Bosons with frustrated hopping on the lattice of corner-sharing octahedra at fixed chemical potential: moment bootstrap

Each site of the infinite lattice of corner-sharing octahedra (the anion sites of a cubic perovskite) holds any number of bosons, n = b†b. A site has 8 neighbours.
H = Σ_⟨ij⟩ (b_i†b_j + h.c.) + 6 Σ n_i(n_i − 1).
Bound e, the lowest energy per site over all particle numbers.

Bounds and proved ranges are rounded outwards (lower ends down, upper ends up). Gaps come from the rounded bounds.

For a first lower bound, dropping (b_i + b_j)†(b_i + b_j) ≥ 0 from every bond leaves 6n(n − 1) − 8n on each site. For n = 0, 1, 2, … this convex function starts 0, −8, −4, 12, so e ≥ −8.

Trial states give the upper bounds −1.42 from a mean-field product with ⟨n⟩ = 0.65 and |⟨b⟩| = 0.69; −1.44 from a product of clusters of 4 sites.

The bootstrap works with the moments of a large periodic lattice's ground state, which stays a ground state when averaged over the space group, complex conjugation and the global phase. Let 1 be a neighbour of site 0, and average over the choices. Then
e = 6⟨b†²b²⟩ + 8⟨b₀†b₁⟩.
Minimizing this under constraints that the ground state obeys gives a lower bound. For any operators O, the matrix ⟨O†O′⟩ is positive (positivity), and ⟨[H, O]⟩ = 0 (stationarity). As no O can lower the energy, the matrix G(O, O′) = ½⟨O†[H, O′] + O′†[H, O]⟩ is positive too (stability). For example,
G(b, b) = −12⟨b†²b²⟩ − 8⟨b₀†b₁⟩
G(b†, b†) = 24⟨n⟩ + 12⟨b†²b²⟩ + 8⟨b₀†b₁⟩
G(n, n) = −8⟨b₀†b₁⟩
G(b², b²) = −12⟨b†²b²⟩ − 24⟨b†³b³⟩ − 16⟨b₀†²b₀b₁⟩
G(b†b², b†b²) = −12⟨b†²b²⟩ − 36⟨b†³b³⟩ − 12⟨b†⁴b⁴⟩ − 16⟨b₀†²b₀b₁⟩ − 8⟨b₀†³b₀²b₁⟩
G(b†², b†²) = 24 + 192⟨n⟩ + 156⟨b†²b²⟩ + 24⟨b†³b³⟩ + 32⟨b₀†b₁⟩ + 16⟨b₀†²b₀b₁⟩
G(b, b†b²) = −12⟨b†²b²⟩ − 12⟨b†³b³⟩ − 8⟨b₀†²b₀b₁⟩

The first rung is positivity for the operators 1, b₀², b₀³, and b, b† and n on site 0 and its 8 neighbours. Later rungs add stationarity and stability, which grow with the moments in use, and these groups of operators with their adjoints (not counting any that the first rung has):
hops (16 operators): b_i†b_j, n_j on bonds at site 0
cubics (82 operators): b_i, n_i b_i, n_i b_j, b_i†b_j² on the hops' bonds
pairs (33 operators): b_i², b_i b_j there
quartics (49 operators): b_i†²b_i², b_i†²b_i b_j, n_i n_j there
integers: ⟨O†(n₀ − m)(n₀ − m − 1)O′⟩ is positive, for m = 0…3 and O of degree 2 or less
Each dual certificate is checked in interval arithmetic. Its residual is controlled by a priori bounds ⟨b†ᵏbᵏ⟩ ≤ 1.7, 1.2, 1.2, 1.4, … for k = 1, 2, …, which follow from G(bᵏ, bᵏ) ≥ 0.

Each row keeps the earlier constraints. Where there was a choice, the first column shows the gap that each candidate would leave, and the best was taken. Gaps to −1.44 are relative to the size of the best trial state's hopping energy, which is 1.94.
gap if added | added | moments | largest matrix | e ≥ | gap | seconds (other candidates excluded)
– | first rung | 13 | 10 | −4.01 | 132% | 0.04
– | stationarity and stability | 23 | 10 | −4.01 | 132% | 0.03
hops 68%, cubics 38%, pairs 132%, quartics 132%, integers 132% | cubics | 110 | 50 | −2.18 | 38% | 0.2
hops 37%, pairs 37%, quartics 38%, integers 38%* | hops | 177 | 50 | −2.16 | 37% | 0.3
pairs 37%, quartics 35%, integers 35% | quartics | 990 | 75 | −2.11 | 35% | 10
pairs 32%, integers 30% | integers | 990 | 75 | −2.03 | 30% | 9
– | pairs | 990 | 75 | −2.03 | 30% | 9
The last rung has 51 stationarity equations. Its gap is 59% without stability, 37% without cubics, 35% without hops, 35%* without quartics, 32% without integers, 31% without stationarity and still 30% without pairs. An asterisk means that the solver stalled short of the optimum, and the entry is the best that was certified with those constraints or some of them.

Some optimal moments of the first and last rungs follow. They are uncertified, and quantities at an optimum use their unrounded values. Extremizing a moment on the last rung, with the energy held below the best trial state's, proves a range for it. A dash marks a first-rung moment that isn't in e, or a range that wasn't calculated.
moment | first rung | last rung | proved range
⟨n⟩ | 1.00 | 0.74 | 0.44 to 1.00
⟨b†²b²⟩ | 0.00 | 0.08 | 0.01 to 0.17
⟨b₀†b₁⟩ | −0.50 | −0.31 | −0.36 to −0.18
⟨n₀n₁⟩ | – | 0.512 | –
⟨b†³b³⟩ | – | 0.006 | –
At the last optimum, G(b, b†b²)² ≤ G(b, b) G(b†b², b†b²) reads 0.252² ≤ 1.57 × 0.398. The bounds leave open whether the density is exactly 1. In all, −2.03 ≤ e ≤ −1.44. Fitted to the last rung's moments, the operator A ≈ b₀ + 0.89n₀b₀ + 0.25 Σ_j b_j − 0.023n₀ Σ_j b_j + 0.29 Σ_j n_j b_j has ⟨A†A⟩ = 0.00063 before rounding, against 0.74 for its first term alone, so its square is a nearly tight constraint.

With stationarity, stability, cubics, hops and quartics added, at other chemical potentials:
coefficient of Σ n | e ≥ | trial state's e | ⟨n⟩
−3 | −4.70 | −3.88 | 0.68 to 1.18
−6 | −7.90 | −7.03 | 0.87 to 1.47